4-state Potts model on the diamond lattice, with J₁, J₂, J₃, J₄ and J₅

The infinite diamond lattice has sites (0,0,0), (1,1,1), repeated with periods (2,2,0), (2,0,2) and (0,2,2), with metric R² = x² + y² + z². Each site has one of 4 colours s, and H = Σ J δ(sᵢ, sⱼ), counting each pair once, with couplings labelled by symmetry class.

class | R² | example | pairs per site
1 | 3 | (0,0,0) to (1,1,1) | 2
2 | 8 | (0,0,0) to (2,2,0) | 6
3 | 11 | (0,0,0) to (−3,1,1) | 6
4 | 16 | (0,0,0) to (4,0,0) | 3
5 | 19 | (0,0,0) to (3,3,1) | 6

Bound the ground-state energy per site, E₀, for (J₁, J₂, J₃, J₄, J₅) = (−3, −1, 2, 3, −1), (5, 1, −2, 1, 2) and (10, 5, 4, 2, 1).

With spatial averages P = ⟨δ(sᵢ, sⱼ)⟩, the energy per site is E = 2J₁P₁ + 6J₂P₂ + 6J₃P₃ + 3J₄P₄ + 6J₅P₅. An inequality that holds in every state of a small cluster can be averaged over all the cluster's symmetry images. That makes it a linear constraint on these moments in any configuration, periodic or not. Below, a, b, c, … are the values on a cluster's sites, in order, and brackets give the classes of their pairs. Each step adds a constraint that the last optimum violates, and minimizes E again. The steps were picked from a wider search, with the final certificate known.

For (−3, −1, 2, 3, −1), E = −6P₁ − 6P₂ + 12P₃ + 9P₄ − 6P₅. Term by term, E ≥ −18 at the moments (P₁, P₂, P₃, P₄, P₅) = (1, 1, 0, 0, 1).
On the right triangle a (0,0,0), b (2,2,0), c (−1,1,3) [ab in class 2; ac in 3; bc in 5], weights 1, −1, 1 give ⟨Σ N²⟩ = 3 − 2P₂ + 2P₃ − 2P₅ ≥ 1, or L₁ = 1 − P₂ + P₃ − P₅ ≥ 0. Here N is the total weight of the sites of one colour, and 4 integers with a given sum have the least Σ N² when as equal as possible. It was −1 at the last optimum; now linear programming gives E ≥ −12 at (1, 1, 0, 0, 0).
On the right triangle a (0,0,0), b (−2,2,0), c (1,1,1) [ac in 1; ab in 2; bc in 3], weights −1, 1, 1 give ⟨Σ N²⟩ = 3 − 2P₁ − 2P₂ + 2P₃ ≥ 1, or L₂ = 1 − P₁ − P₂ + P₃ ≥ 0. It was −1, but (1, 0, 0, 0, 1) still reaches −12.
On (2,−2,0), (0,0,0), (3,1,3) [ab in 2; ac, bc in 5], weights 1, 1, −1 give ⟨Σ N²⟩ = 3 + 2P₂ − 4P₅ ≥ 1, or L₃ = 1 + P₂ − 2P₅ ≥ 0. It was −1; now E ≥ −10 at (2/3, 1/3, 0, 0, 2/3).
On the tetrahedron a (0,0,0), b (2,2,0), c (3,−1,1), d (1,1,1) [ad, bd in 1; ab, cd in 2; ac, bc in 3], weights 1, 1, 1, −1 give ⟨Σ N²⟩ = 4 − 4P₁ + 4P₃ ≥ 1+1, or L₄ = 1 − 2P₁ + 2P₃ ≥ 0. It was −1/3; now E ≥ −9 at (3/4, 1/2, 1/4, 0, 3/4).
The certificate is E + 9 = 6L₁ + 3L₄ + 9P₄, in which no term is negative. From above, a search of periodic cells suggests colour 1 where x + y − z ≡ 0, 1 mod 8; otherwise colour 2 (4-site cell). Per cell 6 of 8, 12 of 24, 6 of 24, 0 of 12 and 18 of 24 pairs are alike, which matches the optimum, so E₀ = −9.
Relative to the ordering energy (a uniformly random configuration’s energy minus this one’s), 3/4 + 9 = 39/4, the gap went 92%, 31%, 31%, 10%, 0, and dropping one constraint reopens it to 31% (L₁) or 10% (L₄). For general couplings the multipliers are 2J₁ + 6J₃ on L₁, −3J₁ − 6J₂ − 9J₃ − 3J₅ on L₂, −J₁ − 3J₃ − 3J₅ on L₃, (J₁ + 6J₂ + 9J₃ + 3J₅)/2 on L₄ and 3J₄ on P₄. Varying J₃ alone, the proof holds for 4/3 ≤ J₃ ≤ 2.

For (5, 1, −2, 1, 2), E = 10P₁ + 6P₂ − 12P₃ + 3P₄ + 12P₅. With L₁ to L₄, E ≥ −12 at (0, 0, 1, 0, 0).
On (0,0,0), (2,2,0), (3,−1,1) [ab in 2; ac, bc in 3], weights 1, 1, −1 give ⟨Σ N²⟩ = 3 + 2P₂ − 4P₃ ≥ 1, or L₅ = 1 + P₂ − 2P₃ ≥ 0. It was −1; now E ≥ −6 at (0, 0, 1/2, 0, 0).
On the tetrahedron a (3,1,−1), b (2,−2,0), c (0,0,0), d (2,0,2) [bc, bd, cd in 2; ab, ac, ad in 3], weights −1, 1, 1, 1 give ⟨Σ N²⟩ = 4 + 6P₂ − 6P₃ ≥ 1+1, or L₆ = 1 + 3P₂ − 3P₃ ≥ 0. It was −1/2, but (0, 1/3, 2/3, 0, 0) still reaches −6.
On the tetrahedron a (3,1,−1), b (0,0,0), c (3,−1,1), d (0,2,2) [ac, bd in 2; ab, bc in 3; ad, cd in 5], weights 1, −1, 1, 1 give ⟨Σ N²⟩ = 4 − 4P₃ + 4P₅ ≥ 1+1, or L₇ = 1 − 2P₃ + 2P₅ ≥ 0. It was −1/3; now E ≥ −5 at (0, 1/6, 1/2, 0, 0).
The certificate is E + 5 = 2L₆ + 3L₇ + 10P₁ + 3P₄ + 6P₅. Take colour 1 at (0,0,0), (1,5,1); colour 2 at (2,2,0), (1,3,3); colour 3 at (3,3,1), (0,2,2); otherwise colour 4, with periods (2,0,2), (2,4,−2), (−2,4,2) (8-site cell). Per cell 0 of 16, 8 of 48, 24 of 48, 0 of 24 and 0 of 48 pairs are alike, which matches the optimum, so E₀ = −5.
Relative to the ordering energy, 19/4 + 5 = 39/4, the gap went 72%, 10%, 10%, 0, and dropping one constraint reopens it to 10% (L₆) or 10% (L₇). For general couplings the multipliers are 2J₂ on L₆, −3J₂ − 3J₃ on L₇, 2J₁ on P₁, 3J₄ on P₄ and 6J₂ + 6J₃ + 6J₅ on P₅. Varying J₃ alone, the proof holds for −3 ≤ J₃ ≤ −1.

For (10, 5, 4, 2, 1), E = 20P₁ + 30P₂ + 24P₃ + 6P₄ + 6P₅. With L₁ to L₇, E ≥ 0 at (0, 0, 0, 0, 0).
On a (3,1,−1), b (2,−2,0), c (0,0,0), d (1,1,1), e (2,0,2) [cd, de in 1; ad, bc, be, ce in 2; ab, ac, ae, bd in 3], unit weights give ⟨Σ N²⟩ = 5 + 4P₁ + 8P₂ + 8P₃ ≥ 4+1+1+1, or L₈ = −1 + 2P₁ + 4P₂ + 4P₃ ≥ 0. It was −1; now E ≥ 6 at (0, 0, 1/4, 0, 0).
On a (3,1,−1), b (0,0,0), c (4,0,0), d (2,2,0), e (1,1,1) [ac, ad, be, de in 1; ae, bd, cd in 2; ab, ce in 3; bc in 4], unit weights give ⟨Σ N²⟩ = 5 + 8P₁ + 6P₂ + 4P₃ + 2P₄ ≥ 4+1+1+1, or L₉ = −1 + 4P₁ + 3P₂ + 2P₃ + P₄ ≥ 0. It was −1/2; now E ≥ 22/3 at (1/6, 0, 1/6, 0, 0).
On a (1,3,−1), b (0,0,0), c (4,0,0), d (3,3,1), e (2,0,2) [ad, be, ce in 2; ab, cd, de in 3; bc in 4; ac, ae, bd in 5], unit weights give ⟨Σ N²⟩ = 5 + 6P₂ + 6P₃ + 2P₄ + 6P₅ ≥ 4+1+1+1, or L₁₀ = −1 + 3P₂ + 3P₃ + P₄ + 3P₅ ≥ 0. It was −1/2; now E ≥ 25/3 at (1/6, 0, 1/6, 0, 1/6).
On a (2,−2,0), b (0,0,0), c (4,0,0), d (2,2,0), e (2,0,2) [ab, ac, ae, bd, be, cd, ce, de in 2; ad, bc in 4], unit weights give ⟨Σ N²⟩ = 5 + 16P₂ + 4P₄ ≥ 4+1+1+1, or L₁₁ = −1 + 8P₂ + 2P₄ ≥ 0. It was −1; now E ≥ 94/11 at (1/22, 1/22, 2/11, 7/22, 0).
On a (1,−1,−1), b (0,0,0), c (−2,2,0), d (−2,0,2), e (0,2,2) [ab in 1; bc, bd, be, cd, ce, de in 2; ac, ad, ae in 5], unit weights give ⟨Σ N²⟩ = 5 + 2P₁ + 12P₂ + 6P₅ ≥ 4+1+1+1, or L₁₂ = −1 + P₁ + 6P₂ + 3P₅ ≥ 0. It was −15/22; now E ≥ 43/5 at (1/10, 1/10, 1/10, 1/10, 1/10).
On a (2,0,−2), b (1,3,−1), c (0,0,0), d (4,0,0), e (1,1,1), f (3,3,1) [ce in 1; ac, ad, be, bf, ef in 2; ab, ae, bc, de, df in 3; cd in 4; af, bd, cf in 5], unit weights give ⟨Σ N²⟩ = 6 + 2P₁ + 10P₂ + 10P₃ + 2P₄ + 6P₅ ≥ 4+4+1+1, or L₁₃ = −2 + P₁ + 5P₂ + 5P₃ + P₄ + 3P₅ ≥ 0. It was −1/2; now E ≥ 239/25 at (3/50, 3/50, 4/25, 13/50, 29/150).
On a (1,−1,−1), b (2,−2,0), c (0,0,0), d (4,0,0), e (2,2,0), f (3,−1,1), g (1,1,1), k (2,0,2), l (1,−1,3) [ab, ac, bf, cg, df, eg, fk, gk, kl in 1; af, ag, bc, bd, bk, ce, ck, de, dk, ek, fg, fl, gl in 2; ad, ae, ak, bg, bl, cf, cl, dg, ef in 3; al, be, cd in 4; dl, el in 5], unit weights give ⟨Σ N²⟩ = 9 + 18P₁ + 26P₂ + 18P₃ + 6P₄ + 4P₅ ≥ 9+4+4+4, or L₁₄ = −6 + 9P₁ + 13P₂ + 9P₃ + 3P₄ + 2P₅ ≥ 0. It was −311/150; now E ≥ 13 at (0, 1/4, 0, 11/12, 0).
On a (2,0,−2), b (1,−1,−1), c (3,1,−1), d (2,−2,0), e (0,0,0), f (4,0,0), g (2,2,0), k (3,−1,1), l (1,1,1), m (2,0,2) [ab, ac, bd, be, cf, cg, dk, el, fk, gl, km, lm in 1; ad, ae, af, ag, bc, bk, bl, ck, cl, de, df, dm, eg, em, fg, fm, gm, kl in 2; ak, al, bf, bg, bm, cd, ce, cm, dl, ek, fl, gk in 3; am, dg, ef in 4], unit weights give ⟨Σ N²⟩ = 10 + 24P₁ + 36P₂ + 24P₃ + 6P₄ ≥ 9+9+4+4, or L₁₅ = −8 + 12P₁ + 18P₂ + 12P₃ + 3P₄ ≥ 0. It was −3/4; now E ≥ 122/9 at (1/9, 1/3, 0, 2/9, 0).
The certificate is E − 122/9 = (1/6)L₁₃ + (7/6)L₁₄ + (7/9)L₁₅ + (10/3)P₃ + (19/6)P₅. Take colour 1 where 2x + z ≡ 1, 3 mod 8; colour 2 for 4, 6; colour 3 for 5, 7; otherwise colour 4 (8-site cell). Per cell 0 of 16, 16 of 48, 0 of 48, 16 of 24 and 0 of 48 pairs are alike, and the moments are (0, 1/3, 0, 2/3, 0), so 122/9 ≤ E₀ ≤ 14. The gap, (1/6)·(1/3) + (7/6)·(1/3) = 4/9, comes from L₁₃ = 1/3 and L₁₄ = 1/3. The search did not close it.
Relative to the ordering energy, 43/2 − 14 = 15/2, the gap went 187%, 107%, 89%, 76%, 73%, 72%, 59%, 13%, 5.9%, and dropping one constraint widens it to 6.5% (L₁₃), 8.9% (L₁₄) or 13% (L₁₅). The simpler choice of colour 1 where x + y − z ≡ 0 mod 8; colour 2 for 1; colour 3 for 5; otherwise colour 4 (4-site cell) has moments (0, 1/2, 0, 0, 0), so the certificate's nonzero terms are L₁₃ = 1/2, L₁₄ = 1/2 and L₁₅ = 1, and it lies (1/6)·(1/2) + (7/6)·(1/2) + (7/9)·1 = 13/9 above the lower bound.

The searches whose results were kept took 0.9 s.